Raising a lower bound a few operators at a time: 4 electrons in 4 orbitals of [CH₂=CHCH₂···H···H]⁺ with H1 1.13 Å from C2 and 1.48 Å from H10

The reacting complex [CH₂=CHCH₂···H···H]⁺, with H1 1.13 Å from C2 and 1.48 Å from H10, in a straight line. Bond lengths in Å: C3–C4 1.32. We keep 4 electrons in 4 localized RHF/6-31G orbitals, and freeze the other 20. Filled in the mean field: 1 = σ(C2–H1–H10), 2 = π(C3–C4). Empty: 3 = π*(C3–C4), 4 = s(H10).

Let a_p and b_p remove an up and a down electron from orbital p, and E_pq = a_p†a_q + b_p†b_q. Then H = Σ h_pq E_pq + ½ Σ (pq|rs) (E_pq E_rs − δ_qr E_ps) is defined by these rounded integrals, with h_pq = h_qp and (pq|rs) = (qp|rs) = (rs|pq). Any others are set to zero. That can drop small repulsion integrals, apart from their mean field, which we add to h. With that and the rounding, this H is only a model of the active space. Energies are in millihartree.
h11 = −1895, h22 = −1405, h33 = −1071, h44 = −1294, h12 = −80, h13 = 7, h14 = 139, h23 = −91, h24 = −1, h34 = −15
(11|11) = 568, (11|22) = 232, (11|33) = 203, (11|44) = 385, (22|22) = 388, (22|33) = 422, (22|44) = 225, (33|33) = 503, (33|44) = 183, (44|44) = 527
(12|12) = 16, (13|13) = 4, (14|14) = 92, (23|23) = 120, (24|24) = 66, (34|34) = 17
(11|12) = 17, (11|13) = −24, (11|14) = −95, (11|23) = 39, (11|24) = −47, (11|34) = 19, (22|12) = 15, (22|13) = 13, (22|14) = −12, (22|23) = 15, (22|24) = 66, (22|34) = 12, (33|12) = 19, (33|13) = 19, (33|14) = −22, (33|23) = −22, (33|24) = 95, (33|34) = 2, (44|12) = −38, (44|13) = −18, (44|14) = 69, (44|23) = 29, (44|24) = −107, (44|34) = −3
(12|13) = 3, (12|14) = −29, (12|23) = 10, (12|24) = 20, (12|34) = 7, (13|14) = 3, (13|24) = 11, (14|23) = −2, (14|24) = −35, (14|34) = −12, (23|24) = −2, (23|34) = 42, (24|34) = 8

E₀ is the lowest energy of this finite-basis H for N↑ = 2 up and N↓ = 2 down electrons. Write u_p = a_p†a_p and d_p = b_p†b_p for the occupations. ⟨H⟩ is linear in the moments, the expectation values of normal-ordered products, which make up the reduced density matrices (RDMs). As H is real, we can take the state to be real, so that a product and its adjoint have the same moment. We also average every state over exchanging up and down, so that ⟨d1⟩ = ⟨u1⟩ and so on. Minimizing ⟨H⟩ over all values of the moments that meet a chosen set of necessary conditions is a semidefinite program, and gives a lower bound (the variational 2-RDM method, or bootstrap).

The N-representability conditions that we impose are:
- Sum rules: ⟨(N↑ − 2)X⟩ = ⟨(N↓ − 2)X⟩ = 0, where X is 1, a_p†a_q or b_p†b_q.
- Products of occupations have the moments of some probability distribution over determinants. Any other moment has the box bounds ±0.5.
- The square O†O has ⟨O†O⟩ ≥ 0 for every real combination O of the operators in a chosen basis, so that their moment matrix ⟨A†B⟩ is positive semidefinite. It has a block for each way of changing N↑ and N↓, up to exchanging them: a†a (with b†b and 1), a†b, aa, ba, a†a†, a†b†, a and a†. Complete blocks give the P (pair), Q (hole pair) and G (particle–hole) conditions.

This H is small enough to diagonalize, so we do that first. To make a trial state, we take the main kets of the exact lowest state, and optimize and round their amplitudes. This trial state, which we don't normalize, gives an upper bound. In its kets, pq creates the singlet pair a_p†b_q† + a_q†b_p†, and pp creates a_p†b_p†.
ψ = 100|11 22⟩ − 16|11 33⟩ − 11|11 44⟩ − 11|22 44⟩ − 9|12 44⟩ − 6|11 24⟩ + 4|14 22⟩ + 3|11 34⟩ − 2|13 24⟩ + 2|33 44⟩
Its energy is U ≈ −4792.048, and its correlation energy, counted from its first ket, is 44. The orbitals hold 1.96, 1.90, 0.05 and 0.09 electrons. By the gap we mean U minus the lower bound, and by a gain or loss a rise or fall of the lower bound. We also solve with complete blocks beforehand, and use that bound and E₀ to judge our progress and decide when to stop.

We start with an empty basis. The bound is then −8068.

At each step we look for single operators or small groups that would rule out the current minimizer, and shortlist them, mainly by cheap estimates that use ψ. We try each candidate by solving again, and keep the one that raises the bound most per operator. Those that we show or work through are picked afterwards: the winner, and a sample that favours large gains and violations. Choices are made before rounding, and ties or very near ties are broken arbitrarily. Gains, losses and computed bounds follow from the rounded gaps, so a very small gain or loss shows as zero. Moments, matrix entries, weights and other diagnostics are each rounded from unrounded values, so they can disagree in the last digits, or show as zero when small. Numbers are computed in floating point unless they are called proved. Proved bounds are rounded outwards, and the windows between them come from the printed numbers, as do percentages. By the minimizer we mean the optimal moments, taken near their analytic centre if they aren't unique.

The dual solution is a certificate: it writes ⟨H⟩ as the bound plus nonnegative terms, such as weighted squares. A term's slack is its value in ψ, so the slacks add up to the gap and show where the bound, or ψ, falls short. In a tight certificate, an operator's square can therefore have a large weight only if the operator nearly annihilates ψ. A certificate's split into squares isn't unique, so squares that we quote in different places can come from different splits.

Step 1. The gap is 3276. We try 22 candidates, and show 12.
Terms with most slack, taking at most one from each block: 439(0.5 + ⟨d4a1†a4⟩) has 216; 406(0.5 + ⟨d3a2†a4⟩) has 203.
(a) The minimizer has ⟨d4a1†a4⟩ = −0.5 (−0.01 in ψ; coefficient 276 in ⟨H⟩, counting every term with this moment), ⟨u1d4⟩ = 0 and ⟨u4d4⟩ = 0. For O = b1a4 + b4a4,
⟨O†O⟩ = ⟨u1d4⟩ + ⟨u4d4⟩ + 2⟨d4a1†a4⟩ = 0.00 + 0.00 − 1.00 = −1.00, against 0.04 in ψ.
Adding b1a4 and b4a4 would constrain ⟨d4a1†a4⟩, whose box-bound term has slack 216. They gain 245.
(b) The minimizer has ⟨a1†a4⟩ = −0.5 (0.03 in ψ; coefficient 556 in ⟨H⟩) and ⟨d1a1†a4⟩ = 0.5 (0.03 in ψ; coefficient −380 in ⟨H⟩). For A = a1†b1, B = a1†b4, C = a2†b2 and D = a2†b4,
⟨A†A⟩ = ⟨u1⟩ − ⟨u1d1⟩ = 0
⟨A†B⟩ = ⟨a1†a4⟩ − ⟨d1a1†a4⟩ = −1, ⟨B†B⟩ = ⟨u4⟩ − ⟨u1d4⟩ = 0
⟨A†C⟩ = −⟨a1†b2†b1a2⟩ = 0.5, ⟨B†C⟩ = −⟨a1†b2†b4a2⟩ = 0.5, ⟨C†C⟩ = ⟨u2⟩ − ⟨u2d2⟩ = 0
⟨A†D⟩ = −⟨a1†b2†b1a4⟩ = −0.5, ⟨B†D⟩ = −⟨d4a1†a2⟩ = −0.5, ⟨C†D⟩ = ⟨a2†a4⟩ − ⟨d2a2†a4⟩ = 0.5, ⟨D†D⟩ = ⟨u4⟩ − ⟨u2d4⟩ = 0
So O = A + B − 0.8C + 0.8D has ⟨O†O⟩ = −5.8, against 0.03 in ψ.
Adding a1†b1, a1†b4, a2†b2 and a2†b4 would constrain ⟨d2a2†a4⟩, ⟨d4a1†a2⟩, ⟨d1a1†a4⟩, ⟨a1†b2†b1a4⟩ and 3 more, whose box-bound terms have slack 130 + 108 + 101 + 58 + 110 = 507. They gain 746.
(c) The minimizer has ⟨a1†a4⟩ = −0.5 (0.03 in ψ; coefficient 556 in ⟨H⟩), ⟨d1a1†a4⟩ = 0.5 (0.03 in ψ; coefficient −380 in ⟨H⟩), ⟨u1⟩ = 1, ⟨u4⟩ = 0 and ⟨u1d1⟩ = 1. For O = a1†b1† − a4†b1†,
⟨O†O⟩ = [1 − 2⟨u1⟩ + ⟨u1d1⟩] + [1 − ⟨u1⟩ − ⟨u4⟩ + ⟨u1d4⟩] − 2[⟨d1a1†a4⟩ − ⟨a1†a4⟩] = 0.00 + 0.00 − 2.00 = −2.00, against 0.01 in ψ.
Adding a1†b1† and a4†b1† would constrain ⟨d1a1†a4⟩ and ⟨a1†a4⟩, whose box-bound terms have slack 101 + 54 = 155. They gain 292.
Gains from other candidates: u4 and b1†b4 → 245; a1†b1 and a1†b4 → 292; a4†b3 and a4†b4 → 20; b4a1 and b4a4 → 245; b3a2 and b3a4 → 242; b4a2 and b4a4 → 233; b2a4 and b4a4 → 233; a1†b1† and a1†b4† → 292; a1†b1†, a1†b4† and a4†b1† → 384.
We keep a1†b1, a1†b4, a2†b2 and a2†b4. Since a2†b4 takes an electron from the nearly empty s(H10), it nearly annihilates ψ, and its square averages to only 0.020 there. The new certificate has a2†b4 in the square of a2†b4 − 0.67 a2†b2 + 0.34 a1†b4 + 0.17 a1†b1, with weight 340, and its cross terms with a2†b4 supply all of the coefficient −116 of ⟨a1†b2†b1a4⟩ in ⟨H⟩.

Step 2. The gap is 2530. We try 23 candidates, and show 7.
(a) The minimizer has ⟨a1†b1†b4a3⟩ = −0.5 (0.00 in ψ; coefficient 12 in ⟨H⟩), ⟨d1a1†a3⟩ = 0.5 (0.00 in ψ; coefficient −96 in ⟨H⟩), ⟨d1a1†a4⟩ = −0.17 (0.03 in ψ; coefficient −380 in ⟨H⟩), ⟨u1⟩ = 1, ⟨u4⟩ = 0, ⟨u1d1⟩ = 1, ⟨u1d3⟩ = 0, ⟨u1d4⟩ = 0 and ⟨a1†a4⟩ = −0.17. For O = a1†b1 − a1†b4 + 0.7 a3†b1,
⟨O†O⟩ = [⟨u1⟩ − ⟨u1d1⟩] + [⟨u4⟩ − ⟨u1d4⟩] + 0.49[⟨u1⟩ − ⟨u1d3⟩] − 2[⟨a1†a4⟩ − ⟨d1a1†a4⟩] − 1.4⟨d1a1†a3⟩ + 1.4⟨a1†b1†b4a3⟩ = 0.00 + 0.00 + 0.49 + 0.00 − 0.70 − 0.70 = −0.91, against 0.50 in ψ.
Adding a3†b1 would constrain ⟨d1a1†a3⟩, ⟨a1†b2†b3a2⟩, ⟨a1†b1†b4a3⟩ and ⟨a1†b2†b3a4⟩, whose box-bound terms have slack 42 + 20 + 6 + 4 = 72. It gains 68.
(b) The minimizer has ⟨a1†b4†b1a4⟩ = −0.5 (0.00 in ψ; coefficient 184 in ⟨H⟩) and ⟨u4d4⟩ = 0. For O = a1†b1 − a4†b4,
⟨O†O⟩ = [⟨u1⟩ − ⟨u1d1⟩] + [⟨u4⟩ − ⟨u4d4⟩] + 2⟨a1†b4†b1a4⟩ = 0.00 + 0.00 − 1.00 = −1.00, against 0.02 in ψ.
Adding a4†b4 would constrain ⟨d4a1†a4⟩, ⟨d4a2†a4⟩, ⟨a1†b4†b1a4⟩ and ⟨a2†b4†b2a4⟩, whose box-bound terms have slack 159 + 118 + 92 + 67 = 436. It gains 440.
Gains from other candidates: u3 and b2†b4 → 256; a4†b1 → 137; a4†b3 → 50; a3a2 and a4a3 → 142; b4a1, b2a4 and b4a4 → 301.
We keep a4†b4, which flips the spin in s(H10).

Step 3. The gap is 2090. We try 22 candidates, and show 9.
(a) The minimizer has ⟨d4a3†a4⟩ = 0.5 (0.00 in ψ; coefficient −12 in ⟨H⟩), ⟨a3†a4⟩ = −0.5 (−0.01 in ψ; coefficient −60 in ⟨H⟩), ⟨u3⟩ = 0, ⟨u4⟩ = 0, ⟨u3d4⟩ = 0 and ⟨u4d4⟩ = 0. For O = a4†b3 + a4†b4,
⟨O†O⟩ = [⟨u3⟩ − ⟨u3d4⟩] + [⟨u4⟩ − ⟨u4d4⟩] + 2[⟨a3†a4⟩ − ⟨d4a3†a4⟩] = 0.00 + 0.00 − 2.00 = −2.00, against 0.02 in ψ.
Adding a4†b3 would constrain ⟨a1†b3†b4a4⟩, ⟨a2†b3†b4a4⟩, ⟨d4a3†a4⟩, ⟨a1†b3†b1a4⟩ and 2 more, whose box-bound terms have slack 24 + 16 + 9 + 6 + 7 = 62. It gains 70.
(b) The minimizer has ⟨d1a2†a4⟩ = 0.25 (−0.05 in ψ; coefficient −188 in ⟨H⟩), ⟨a2†a4⟩ = −0.25 (−0.05 in ψ; coefficient −4 in ⟨H⟩), ⟨u2⟩ = 1, ⟨u1d2⟩ = 1 and ⟨u1d4⟩ = 0. For O = a1†b2 + a1†b4,
⟨O†O⟩ = [⟨u2⟩ − ⟨u1d2⟩] + [⟨u4⟩ − ⟨u1d4⟩] + 2[⟨a2†a4⟩ − ⟨d1a2†a4⟩] = 0.00 + 0.00 − 1.00 = −1.00, against 0.04 in ψ.
Adding a1†b2 would constrain ⟨a1†b4†b2a4⟩, ⟨a1†a2⟩, ⟨a1†b4†b2a2⟩, ⟨d2a1†a2⟩ and ⟨d1a1†a2⟩, whose box-bound terms have slack 70 + 44 + 40 + 8 + 4 = 166. It gains 244.
(c) The minimizer has ⟨d3a2†a4⟩ = −0.5 (0.00 in ψ; coefficient 380 in ⟨H⟩) and ⟨u2u4⟩ = 0. For O = u3 + b2†b4,
⟨O†O⟩ = ⟨u3⟩ + [⟨u4⟩ − ⟨u2u4⟩] + 2⟨d3a2†a4⟩ = 0.00 + 0.00 − 1.00 = −1.00, against 0.05 in ψ.
Adding u3 and b2†b4 would constrain ⟨d3a2†a4⟩, whose box-bound term has slack 284. They gain 133.
Gains from other candidates: a3†b3 → 217; a3†b4 → 58; a4†b2 → 105; a3a2 and a4a3 → 142; b3a2, b2a3 and b4a3 → 413; b3a2 and b3a4 → 243.
We keep a1†b2, which moves an electron from π(C3–C4) to σ(C2–H1–H10) and flips its spin. Since a1†b2 puts an electron into the nearly full σ(C2–H1–H10), it nearly annihilates ψ, and its square averages to only 0.013 there. The new certificate has a1†b2 in the square of a1†b2 + 0.43 a1†b4 + 0.23 a4†b4 − 0.15 a1†b1 + …, with weight 308, and its cross terms with a1†b2 supply all of the coefficient −140 of ⟨a1†b4†b2a4⟩ in ⟨H⟩.

Step 4. The gap is 1846. We try 22 candidates, and show 10.
Terms with most slack: 304(0.5 + ⟨d3a2†a4⟩) has 152; 284(0.5 + ⟨u3a2†a4⟩) has 142.
(a) The minimizer has ⟨a1†b2†b3a2⟩ = −0.5 (0.00 in ψ; coefficient 40 in ⟨H⟩), ⟨a1†b4†b3a4⟩ = 0.5 (0.00 in ψ; coefficient −48 in ⟨H⟩), ⟨a2†b4†b2a4⟩ = −0.39 (0.00 in ψ; coefficient 132 in ⟨H⟩), ⟨u2⟩ = 0.46, ⟨u3⟩ = 0.18, ⟨u4⟩ = 0.5, ⟨u1d3⟩ = 0.18, ⟨u2d2⟩ = 0.15 and ⟨u4d4⟩ = 0. For O = a1†b3 − 0.7 a2†b2 + 0.7 a4†b4,
⟨O†O⟩ = [⟨u3⟩ − ⟨u1d3⟩] + 0.49[⟨u2⟩ − ⟨u2d2⟩] + 0.49[⟨u4⟩ − ⟨u4d4⟩] + 1.4⟨a1†b2†b3a2⟩ − 1.4⟨a1†b4†b3a4⟩ + 0.98⟨a2†b4†b2a4⟩ = 0.00 + 0.15 + 0.25 − 0.70 − 0.70 − 0.38 = −1.38, against 0.01 in ψ.
Adding a1†b3 would constrain ⟨d1a1†a3⟩, ⟨d1a3†a4⟩, ⟨a1†b4†b3a4⟩, ⟨d1a2†a3⟩ and 3 more, whose box-bound terms have slack 42 + 35 + 24 + 22 + 37 = 160. It gains 171.
(b) The minimizer has ⟨d3a2†a3⟩ = 0.5 (0.00 in ψ; coefficient −88 in ⟨H⟩), ⟨u2d3⟩ = 0 and ⟨u3d3⟩ = 0. For O = b3a2 − b3a3,
⟨O†O⟩ = ⟨u2d3⟩ + ⟨u3d3⟩ − 2⟨d3a2†a3⟩ = 0.00 + 0.00 − 1.00 = −1.00, against 0.02 in ψ.
Adding b3a2 and b3a3 would constrain ⟨d3a2†a3⟩, whose box-bound term has slack 100. They gain 102.
(c) The minimizer has ⟨a1†b3†b1a3⟩ = −0.5 (0.00 in ψ; coefficient 8 in ⟨H⟩), ⟨a2†b3†b4a3⟩ = −0.5 (0.00 in ψ; coefficient 168 in ⟨H⟩), ⟨u1⟩ = 0.86, ⟨u1d1⟩ = 0.72, ⟨u2d4⟩ = 0.38 and ⟨a1†b2†b1a4⟩ = 0.13. For O = a3†b3 − 0.8 a1†b1 − 0.8 a2†b4,
⟨O†O⟩ = [⟨u3⟩ − ⟨u3d3⟩] + 0.64[⟨u1⟩ − ⟨u1d1⟩] + 0.64[⟨u4⟩ − ⟨u2d4⟩] + 1.6⟨a1†b3†b1a3⟩ + 1.6⟨a2†b3†b4a3⟩ − 1.28⟨a1†b2†b1a4⟩ = 0.18 + 0.09 + 0.08 − 0.80 − 0.80 − 0.17 = −1.42, against 0.03 in ψ.
Adding a3†b3 would constrain ⟨a2†b3†b2a3⟩, ⟨a2†b3†b4a3⟩, ⟨a3†b4†b3a4⟩ and ⟨a1†b3†b1a3⟩, whose box-bound terms have slack 120 + 84 + 17 + 4 = 225. It gains 178.
Gains from other candidates: a2†a3 and b2†b3 → 64; a4†b1 → 135; a4†b2 → 100; a4†b3 → 74; a3a2 and a4a3 → 136; b3a2, b2a3 and b3a4 → 362; b2a3 and b4a3 → 158.
We keep a3†b3, which flips the spin in π*(C3–C4).

In tables, O combines the new operators, and perhaps some already in the basis, so that its square has a negative average at the minimizer.

Step 5. The gap is 1668. We try 23 candidates, and show 10.
The off-diagonal moments that lower the minimizer's energy most, relative to ψ, are ⟨d3a2†a4⟩ = −0.5 (0.00 in ψ; coefficient 380 in ⟨H⟩), ⟨a1†a2⟩ = 0.41 (0.02 in ψ; coefficient −320 in ⟨H⟩) and ⟨u3a2†a4⟩ = −0.5 (0.00 in ψ; coefficient 212 in ⟨H⟩).
add | O | ⟨O†O⟩ | in ψ | gain
a2†a3, a4†a3 | a2†a3 − 0.9 a4†a3 | −0.60 | 0.045 | 38
a1†b3 | a1†b3 + 0.7 a1†b1 − 0.7 a3†b3 | −1.4 | 0.01 | 165
a3†b1 | a1†b2 + 0.9 a1†b4 − 0.9 a3†b1 | −1.2 | 0.81 | 71
a4†b3 | a4†b3 + 0.8 a4†b4 | −1.3 | 0.02 | 90
a3a2, a4a3 | a4a3 − 0.9 a3a2 | −0.82 | 0.001 | 131
b2a2, b3a3 | b3a3 + 0.9 b2a2 | −0.82 | 0.52 | 117
b2a3, b4a3 | b2a3 + 0.8 b4a3 | −0.66 | 0.001 | 95
b3a3, b2a4 | b3a3 + 0.7 b2a4 | −0.51 | 0.048 | 80
a1†a2†, a1†a3†, a2†a4† | a1†a2† + a1†a3† + 0.9 a2†a4† | −2.6 | 0.03 | 65
a1†a2†, a1†a4† | a1†a2† − 0.9 a1†a4† | −0.82 | 0.001 | 131
We keep a1†b3, which moves an electron from π*(C3–C4) to σ(C2–H1–H10) and flips its spin.

Step 6. The gap is 1503. We try 22 candidates, and show 11.
(a) The minimizer has ⟨a1†b1†b4a3⟩ = −0.5 (0.00 in ψ; coefficient 12 in ⟨H⟩), ⟨a1†b2†b4a4⟩ = 0.5 (0.08 in ψ; coefficient −140 in ⟨H⟩), ⟨u1⟩ = 0.54 (0.98 in ψ), ⟨u3⟩ = 0.41, ⟨u4⟩ = 0.5, ⟨u1d3⟩ = 0.21, ⟨u1d4⟩ = 0.33, ⟨u2d4⟩ = 0.27 and ⟨a1†b4†b3a2⟩ = −0.18. For O = a4†b1 − 0.8 a1†b3 + 0.8 a2†b4,
⟨O†O⟩ = [⟨u1⟩ − ⟨u1d4⟩] + 0.64[⟨u3⟩ − ⟨u1d3⟩] + 0.64[⟨u4⟩ − ⟨u2d4⟩] + 1.6⟨a1†b1†b4a3⟩ − 1.6⟨a1†b2†b4a4⟩ + 1.28⟨a1†b4†b3a2⟩ = 0.21 + 0.13 + 0.15 − 0.80 − 0.80 − 0.23 = −1.34, against 0.83 in ψ.
Adding a4†b1 would constrain ⟨a1†b1†b4a4⟩, ⟨a1†b1†b4a2⟩, ⟨a1†b2†b4a4⟩ and ⟨a1†b1†b4a3⟩, whose box-bound terms have slack 73 + 59 + 58 + 6 = 196. It gains 141.
(b) The minimizer has ⟨a1†b1†b2a2⟩ = −0.5 (0.01 in ψ; coefficient 32 in ⟨H⟩), ⟨u2⟩ = 0.55 (0.95 in ψ) and ⟨u1d2⟩ = 0.46. For O = a1†b2 − a2†b1,
⟨O†O⟩ = [⟨u2⟩ − ⟨u1d2⟩] + [⟨u1⟩ − ⟨u1d2⟩] + 2⟨a1†b1†b2a2⟩ = 0.09 + 0.08 − 1.00 = −0.83, against 0.076 in ψ.
Adding a2†b1 would constrain ⟨a1†b1†b4a2⟩, ⟨d1a1†a2⟩, ⟨a1†b1†b2a2⟩ and ⟨a1†b1†b3a2⟩, whose box-bound terms have slack 59 + 49 + 16 + 6 = 130. It gains 102.
Gains from other candidates: u3, a4†a2 and b2†b4 → 180; a3†b1 → 23; a4†b2 → 88; a4†b3 → 110; a3a2 and a4a3 → 128; b2a3 and b3a3 → 74; b3a3 and b2a4 → 81; a2†b4†, a3†b4† and a4†b4† → 73; a4†b2†, a4†b3† and a4†b4† → 73.
We keep a4†b1, which moves an electron from σ(C2–H1–H10) to s(H10) and flips its spin. The new certificate has a4†b1 in the square of a2†b2 + 0.83 a4†b1 − 0.76 a3†b3 + 0.54 a2†b4 + …, with weight 156, and its cross terms with a4†b1 supply all of the coefficient −140 of ⟨a1†b2†b4a4⟩ in ⟨H⟩.

Step 7. The gap is 1362. We try 22 candidates, and show 8.
Terms with most slack: 284(0.5 + ⟨u3a2†a4⟩) has 142; 235(0.5 + ⟨d3a2†a4⟩) has 117; 168(0.5 + ⟨a2†b4†b3a3⟩) has 85.
(a) The minimizer has ⟨d3a2†a4⟩ = −0.5 (0.00 in ψ; coefficient 380 in ⟨H⟩), ⟨u2d3⟩ = 0.04 and ⟨u3d4⟩ = 0.42. For O = b2a3 + 0.7 b4a3,
⟨O†O⟩ = ⟨u2d3⟩ + 0.49⟨u3d4⟩ + 1.4⟨d3a2†a4⟩ = 0.04 + 0.21 − 0.70 = −0.45, against 0.001 in ψ.
Adding b2a3 and b4a3 would constrain ⟨d3a2†a4⟩, whose box-bound term has slack 117. They gain 63.
(b) The minimizer has ⟨d4a3†a4⟩ = 0.5 (0.00 in ψ; coefficient −12 in ⟨H⟩), ⟨a3†a4⟩ = −0.5 (−0.01 in ψ; coefficient −60 in ⟨H⟩), ⟨u3⟩ = 0.42, ⟨u4⟩ = 0.5 and ⟨u4d4⟩ = 0. For O = a4†b3 + 0.8 a4†b4,
⟨O†O⟩ = [⟨u3⟩ − ⟨u3d4⟩] + 0.64[⟨u4⟩ − ⟨u4d4⟩] + 1.6[⟨a3†a4⟩ − ⟨d4a3†a4⟩] = 0.00 + 0.32 − 1.60 = −1.28, against 0.02 in ψ.
Adding a4†b3 would constrain ⟨d4a1†a3⟩, ⟨a1†b3†b4a4⟩, ⟨a3†a4⟩, ⟨d3a1†a4⟩ and 6 more, whose box-bound terms have slack 62 + 24 + 22 + 20 + 40 = 168. It gains 110.
Gains from other candidates: a2†b3 → 97; a3†b1 → 49; a3†b4 → 98; a4†b2 → 99; b3a2 and b3a4 → 63; a1†a2† and a1†a4† → 115.
We keep a4†b3, which moves an electron from π*(C3–C4) to s(H10) and flips its spin.

Step 8. The gap is 1252. We try 22 candidates, and show 6.
add | O | ⟨O†O⟩ | in ψ | gain
a2†a3, b3†b2 | a2†a3 + b3†b2 | −0.66 | 0.68 | 69
a2†b1 | a2†b1 − 0.9 a1†b3 − 0.9 a4†b3 | −1.4 | 0.06 | 119
a2†b3 | a1†b2 − a2†b3 + 0.8 a1†b4 | −1.4 | 0.04 | 260
a3†b4 | a4†b3 − 0.9 a3†b4 | −0.82 | 0.088 | 141
a4†b2 | a4†b2 − a4†b3 | −1.9 | 0.95 | 167
b2a3, b3a3 | b2a3 − b3a3 | −1.0 | 0.02 | 75
We keep a2†b3, which moves an electron from π*(C3–C4) to π(C3–C4) and flips its spin.

Step 9. The gap is 992. We try 22 candidates, and show 9.
(a) The minimizer has ⟨d4a2†a3⟩ = −0.5 (0.00 in ψ; coefficient 116 in ⟨H⟩), ⟨a3†a4⟩ = −0.44 (−0.01 in ψ; coefficient −60 in ⟨H⟩), ⟨u3d4⟩ = 0.42 (0.00 in ψ), ⟨u3⟩ = 0.5, ⟨u4⟩ = 0.47, ⟨u2d4⟩ = 0.24, ⟨u3d3⟩ = 0, ⟨d3a3†a4⟩ = 0.16 and ⟨a2†b3†b4a3⟩ = −0.27. For O = a3†b4 − 0.7 a2†b4 + 0.7 a3†b3,
⟨O†O⟩ = [⟨u4⟩ − ⟨u3d4⟩] + 0.49[⟨u4⟩ − ⟨u2d4⟩] + 0.49[⟨u3⟩ − ⟨u3d3⟩] + 1.4⟨d4a2†a3⟩ + 1.4[⟨a3†a4⟩ − ⟨d3a3†a4⟩] + 0.98⟨a2†b3†b4a3⟩ = 0.05 + 0.11 + 0.25 − 0.70 − 0.84 − 0.26 = −1.39, against 0.04 in ψ.
Adding a3†b4 would constrain ⟨a2†b4†b3a3⟩, ⟨d4a2†a3⟩, ⟨a1†b4†b2a3⟩ and ⟨a3†b3†b4a4⟩, whose box-bound terms have slack 85 + 78 + 22 + 18 = 203. It gains 235.
(b) The minimizer has ⟨u2⟩ = 0.32 (0.95 in ψ) and ⟨a2†a3⟩ = 0.30 (0.00 in ψ; coefficient −364 in ⟨H⟩). For O = a4†b2 − a4†b3,
⟨O†O⟩ = [⟨u2⟩ − ⟨u2d4⟩] + [⟨u3⟩ − ⟨u3d4⟩] − 2[⟨a2†a3⟩ − ⟨d4a2†a3⟩] = 0.08 + 0.08 − 1.60 = −1.44, against 0.95 in ψ.
Adding a4†b2 would constrain ⟨d4a2†a3⟩, ⟨a2†b2†b4a4⟩, ⟨a1†b2†b3a4⟩ and ⟨a2†b2†b4a3⟩, whose box-bound terms have slack 78 + 53 + 4 + 4 = 139. It gains 166.
(c) The minimizer has ⟨u1u2⟩ = 0.08 (0.93 in ψ), ⟨u1a2†a4⟩ = 0.36 (−0.05 in ψ; coefficient −72 in ⟨H⟩), ⟨u1⟩ = 0.71, ⟨u1u4⟩ = 0.37 and ⟨a2†a4⟩ = −0.14. For O = a1†a2† − 0.9 a1†a4†,
⟨O†O⟩ = [1 − ⟨u1⟩ − ⟨u2⟩ + ⟨u1u2⟩] + 0.81[1 − ⟨u1⟩ − ⟨u4⟩ + ⟨u1u4⟩] − 1.8[⟨u1a2†a4⟩ − ⟨a2†a4⟩] = 0.05 + 0.15 − 0.90 = −0.70, against 0.001 in ψ.
Adding a1†a2† and a1†a4† gains 103.
Gains from other candidates: b1†b2 and b1†b4 → 81; a3†b2 → 116; a3a2 and a4a3 → 103; b3a3 and b2a4 → 71; a1†a2†, a1†a3† and a2†a4† → 59; a2†b2† and a3†b3† → 80.
We keep a3†b4, which moves an electron from s(H10) to π*(C3–C4) and flips its spin.

Steps 10 to 34, showing only what we keep:
step | gap | add | O | ⟨O†O⟩ | in ψ | gain
10 | 757 | a4†b2 | a4†b2 − 0.8 a4†b3 + 0.6 a2†b3 | −1.4 | 0.92 | 110
11 | 647 | b2a2, b3a3 | b3a3 + 0.9 b2a2 | −0.80 | 0.52 | 102
12 | 545 | a3a2, a4a3 | a4a3 − 0.9 a3a2 | −0.68 | 0.001 | 95
13 | 450 | a3a1 | a3a1 − 0.9 a4a3 | −0.70 | 0.025 | 47
14 | 403 | a2a1 | a2a1 + 0.9 a3a1 + 0.8 a4a3 | −1.4 | 0.92 | 62
15 | 341 | a2†b1 | a1†b3 − 0.9 a2†b1 | −0.69 | 0.033 | 41
16 | 300 | b4a4 | b3a3 + b4a4 + 0.9 b2a2 | −0.46 | 0.40 | 46
17 | 253.8 | b4a1 | b4a1 + 0.8 b4a4 | −0.18 | 0.034 | 47.1
18 | 206.7 | b4a2 | b4a2 − 0.9 b4a4 − 0.8 b4a1 | −0.28 | 0.010 | 21.1
19 | 185.6 | b1a4 | b4a1 + b1a4 + 0.9 b4a4 − 0.7 b4a2 | −0.41 | 0.026 | 40.4
20 | 145.2 | a4a2 | a3a1 + a4a2 | −0.80 | 0.040 | 23.7
21 | 121.5 | b2a3 | b2a3 + 0.6 b4a4 + 0.5 b4a1 − 0.4 b4a2 + 0.4 b1a4 | −0.15 | 0.008 | 13.8
22 | 107.7 | b3a2 | b3a2 + b2a3 | −0.33 | 0.001 | 28.2
23 | 79.5 | b3a4 | b3a2 + 0.8 b3a4 | −0.16 | 0.001 | 23.3
24 | 56.2 | a3†b2 | a1†b4 + 0.8 a2†b3 − 0.5 a4†b1 − 0.4 a3†b2 | −0.13 | 0.21 | 9.4
25 | 46.8 | a4a1 | a3a2 − 0.9 a4a1 | −0.81 | 0.023 | 9.0
26 | 37.8 | b1a1 | b3a3 + 0.5 b1a1 | −0.26 | 0.26 | 4.7
27 | 33.1 | b2a4 | b4a4 − 0.8 b4a2 − 0.8 b2a4 + 0.7 b4a1 + 0.7 b1a4 | −0.043 | 0.0055 | 3.9
28 | 29.19 | b1a2 | b3a3 + 0.6 b4a4 + 0.3 b2a2 − 0.14 b1a2 + 0.1 b1a1 | −0.011 | 0.016 | 4.07
29 | 25.12 | a1†b1†, a2†b2†, a4†b4† | a1†b1† + 0.7 a2†b2† + 0.3 a4†b4† | −0.082 | 0.025 | 5.17
30 | 19.95 | a1†b4† | a1†b4† − 0.6 a1†b1† | −0.012 | 0.0011 | 2.14
31 | 17.81 | b1a3 | b3a3 + 0.7 b1a3 + 0.6 b2a4 + 0.2 b2a2 | −0.013 | 0.014 | 1.62
32 | 16.19 | a4†b1† | a1†b4† + a4†b1† − 0.6 a1†b1† | −0.027 | 0.0011 | 1.43
33 | 14.76 | a1†b2† | a1†b4† − 0.5 a1†b2† + 0.1 a4†b4† | −0.0063 | 0.0010 | 0.90
34 | 13.86 | b2a1 | b4a4 + 0.6 b3a3 + 0.26 b2a2 + 0.15 b1a1 − 0.1 b2a1 − 0.1 b1a2 | −0.0039 | 0.0047 | 0.95

With 41 operators added, the bound is −4804.96 and the gap is 12.91. We stop here to keep the program small.

Gains from completing one block: a†a → 9.66; a†b → 0.15; ba → 0.18; a†a† → 0.00; a†b† → 2.13.
Completing every block, which gives all of P, Q and G, would leave a gap of 2.203. Adding the T1 and T2 conditions as well, ⟨O†O + OO†⟩ ≥ 0 for every cubic O, would leave 0.740.

To see which of the first 18 choices still matter, we take each out of the final basis in turn:
operators | gain when added | loss if removed now
a1†b1, a1†b4, a2†b2, a2†b4 | 746 | 33.2
a4†b4 | 440 | 18.3
a1†b2 | 244 | 3.02
a3†b3 | 178 | 21.2
a1†b3 | 165 | 1.65
a4†b1 | 141 | 3.30
a4†b3 | 110 | 1.19
a2†b3 | 260 | 4.55
a3†b4 | 235 | 0.18
a4†b2 | 110 | 1.46
b2a2, b3a3 | 102 | 22.3
a3a2, a4a3 | 95 | 176.8
a3a1 | 47 | 21.9
a2a1 | 62 | 21.1
a2†b1 | 41 | 9.70
b4a4 | 46 | 21.9
b4a1 | 47.1 | 0.39
b4a2 | 21.1 | 0.54

A cheaper search takes the candidate with the highest score per operator at each step, without trying the others. Let −v be the lowest eigenvalue that the candidate's block would have at the minimizer, and s the average in ψ of that eigenvector's square. From the same start, each score picks up to 13 operators, and stops sooner if it finds no candidate that fits. These are its picks, and the gap after each:
By the violation v: a1†b1†, a1†b4† and a4†b1† → 2892; a2†b2† → 2836; a2†b3† → 2788; a1†b3† → 2682; a1†b2† → 2186; a2†b4† → 1992; a3†b4† → 1850; a4†b4† → 1510; a3†b3† → 1258; a3†b2† → 957; a3†b1† → 905.
By the relative violation v/(v + s): b3a2 and b2a3 → 3156; b4a3 → 2830; b3a4 → 2813; b3a3 → 2708; b4a1 → 2613; b4a2 → 2372; b1a3 → 2260; b4a4 → 1789; b1a4 → 1590; b3a1 → 1572; b2a4 → 1531; b2a2 → 1151.
By their product v²/(v + s): a1†b1†, a1†b4† and a4†b1† → 2892; a2†b3† → 2850; a1†b3† → 2764; a1†b2† → 2406; a2†b2† → 2186; a4†b2† → 2038; a4†b3† → 1952; a4†b4† → 1425; a3†b3† → 1118; a3†b2† → 877; a2†b1† → 782.
The search above left 647 after 13 operators.

The sum-of-squares certificate for the conditions that we chose, rounded to rational numbers and verified in exact arithmetic, proves E₀ ≥ −4804.96. These are some of its main squares:
weight | operator | slack
381 | b4a4 − 0.33 b2a4 − 0.26 b4a2 + 0.25 b1a4 + … | 0.7
281 | a2†b3 − 0.26 a2†b1 − 0.26 a4†b3 − 0.2 a3†b2 + … | 1.9
273 | b3a3 + 0.32 b2a4 − 0.28 b3a2 + 0.26 b1a3 + … | 1.0
261 | a1†b1† − 0.47 a1†b4† + 0.23 a2†b2† − 0.21 a4†b1† + … | 0.5
148 | a2†b4 − 0.47 a2†b2 + 0.41 a4†b4 − 0.33 a1†b2 + … | 0.4
95 | a1†b4 + 0.85 a1†b2 + 0.58 a2†b1 + 0.37 a4†b4 + … | 1.4
To see why a2†b3 and a3†b2 go together, note that a2†b3|11 33⟩ = −a3†b2|11 22⟩. These kets have amplitudes −16 and 100 in ψ, so they cancel in a2†b3 − 0.16 a3†b2. Its square averages to 0.0016 in ψ, against 0.025 for a2†b3 alone.

With the trial state, we have proved −4804.96 ≤ E₀ ≤ −4792.04, a window of 12.92, or 29% of ψ's correlation energy. Our earlier diagonalization gave E₀ ≈ −4792.79, so the lower bound is off by 12.17 and the upper by 0.75.